Closed-form bounds for a 16-site piece of the square lattice in the Hubbard model

The sites, with one orbital each, lie on a square grid:

     1   2
     3   4   5   6
 7   8       9  10
11  12  13  14
    15  16

The 20 nearest-neighbour bonds are 1–2, 3–4–5–6, 7–8, 9–10, 11–12–13–14, 15–16, 1–3, 2–4, 3–8, 5–9, 6–10, 7–11, 8–12, 9–14, 12–15 and 13–16. The Hamiltonian is H = −t Σ hᵢⱼ + U Σ nᵢ↑nᵢ↓, where hᵢⱼ = Σσ (c†ᵢσ cⱼσ + h.c.) hops along a bond. Here t = 1 and U = 12, so energies are in units of t.

We bracket E₀, the lowest energy of this finite lattice model with 16 electrons, from the bond graph and its spectrum. Working figures are rounded, while bounds come from interval arithmetic.

Bounds are rounded outwards (lower ones down, upper ones up), and working figures to the nearest. Gaps and percentages come from the printed bounds, and a percentage after “at least” is rounded down.

The graph is bipartite, with the eight sites 1, 4, 6, 8, 9, 11, 13 and 15 on one sublattice and eight on the other, so by Lieb's theorem the ground state has spin 0. Its adjacency matrix A has two zero eigenvalues, and the others are ±x, where y = x² solves y⁷ − 20y⁶ + 149y⁵ − 512y⁴ + 816y³ − 552y² + 143y − 12 = 0. So x = 2.66552, 2.31011, 2.05494, 1.45689, 0.88167, 0.51311 and 0.41538. Dropping the repulsion gives E₀ ≥ −2Σx ≥ −20.596.

Langer and Mattis's bound splits H − 48 by spin, into two copies of Tσ + 3Σsᵢ(nᵢσ − ½), where Tσ is one spin's hopping and sᵢ = 2nᵢ,−σ − 1 = ±1 is conserved. With s the diagonal matrix of those signs, each is at least −½tr√(A² + 9 − 3(As + sA)). Changing sign on one sublattice reverses only the last term, so by concavity it can be dropped:
E₀ ≥ 48 − tr√(A² + 9) ≈ 48 − 2(4.0131 + 3.7864 + 3.6363 + 3.3350 + 3.1269 + 3.0436 + 3.0286) − 2×3 = −5.9398, and the certified bound is E₀ ≥ −5.940.

Counting closed walks avoids the eigenvalues. From tr A² = 40, Jensen's inequality gives E₀ ≥ 48 − 16√(5/2 + 9) ≥ −6.259. The graph has 20 bonds, 33 two-bond paths, 54 three-bond paths, 10 three-armed stars, four 4-cycles and 10 tailed 4-cycles, so tr A⁴ = 2×20 + 4×33 + 8×4 = 204 and tr A⁶ = 2×20 + 12×33 + 6×54 + 12×10 + 48×4 + 12×10 = 1192. The Gauss rule with these moments of y = x² has nodes at the roots of 104y² − 682y + 379, 0.6130 and 5.9447, with weights 10.3373 and 5.6627. It can only overestimate √(y + 9), whose fourth derivative is negative, so E₀ ≥ −5.942, which recovers 99% of the 0.319 that Jensen lost.

For upper bounds, let the two spins fill the negative levels of −A with opposite staggered potentials ±Δ. At Δ = 5.8, with ω = √(x² + Δ²), each eigenvalue ±x contributes −x²/ω to the hopping energy and Δ/ω to the total staggered moment.

x | eigenvalues | ω | x²/ω | Δ/ω
2.66552 | 2 | 6.38318 | 1.11308 | 0.90864
2.31011 | 2 | 6.24312 | 0.85480 | 0.92902
2.05494 | 2 | 6.15327 | 0.68627 | 0.94259
1.45689 | 2 | 5.98018 | 0.35493 | 0.96987
0.88167 | 2 | 5.86663 | 0.13250 | 0.98864
0.51311 | 2 | 5.82265 | 0.04522 | 0.99611
0.41538 | 2 | 5.81486 | 0.02967 | 0.99744
0.00000 | 2 | 5.80000 | 0.00000 | 1.00000

The hopping energy is −6.43294, and the moment per site is m = 0.966539. Each site's double occupancy is (1 − mᵢ²)/4, and uneven moments only lower the total, so this spin-density wave's repulsion is at most 48(1 − m²) ≈ 3.15851, and E₀ ≤ −3.274. A self-consistent unrestricted determinant reaches −3.277, with |n↑ − n↓| = 0.97 (1, 2, 6, 7, 10, 11, 14, 15, 16), 0.96 (3, 4, 5, 8, 9, 13) and 0.95 (12) on the sites in brackets.

A product of singlets puts the two-electron ground state on 1–2, 3–8, 4–5, 6–10, 7–11, 9–14, 12–15 and 13–16 (6 − √40 = −0.3246 each). The other 12 bonds average to zero, so E₀ ≤ −2.596.

With the unrestricted determinant, −5.940 ≤ E₀ ≤ −3.277, a gap of 81% of that state's binding energy from separate sites. A matrix-product state of bond dimension 200 reaches −4.204, so at least 34% of that gap is on the upper side. Redoing the closed-form constructions at other U gives:

U | E₀ ≥ | ≤ spin-density wave | ≤ product of singlets | gap to the best of these
0.5 | −18.961 | −18.635 | −14.124 | 1.7%
1 | −17.543 | −16.710 | −12.492 | 5.0%
2 | −15.222 | −13.222 | −9.888 | 15%
4 | −11.914 | −8.663 | −6.627 | 38%
8 | −8.047 | −4.806 | −3.777 | 67%
16 | −4.661 | −2.474 | −1.969 | 88%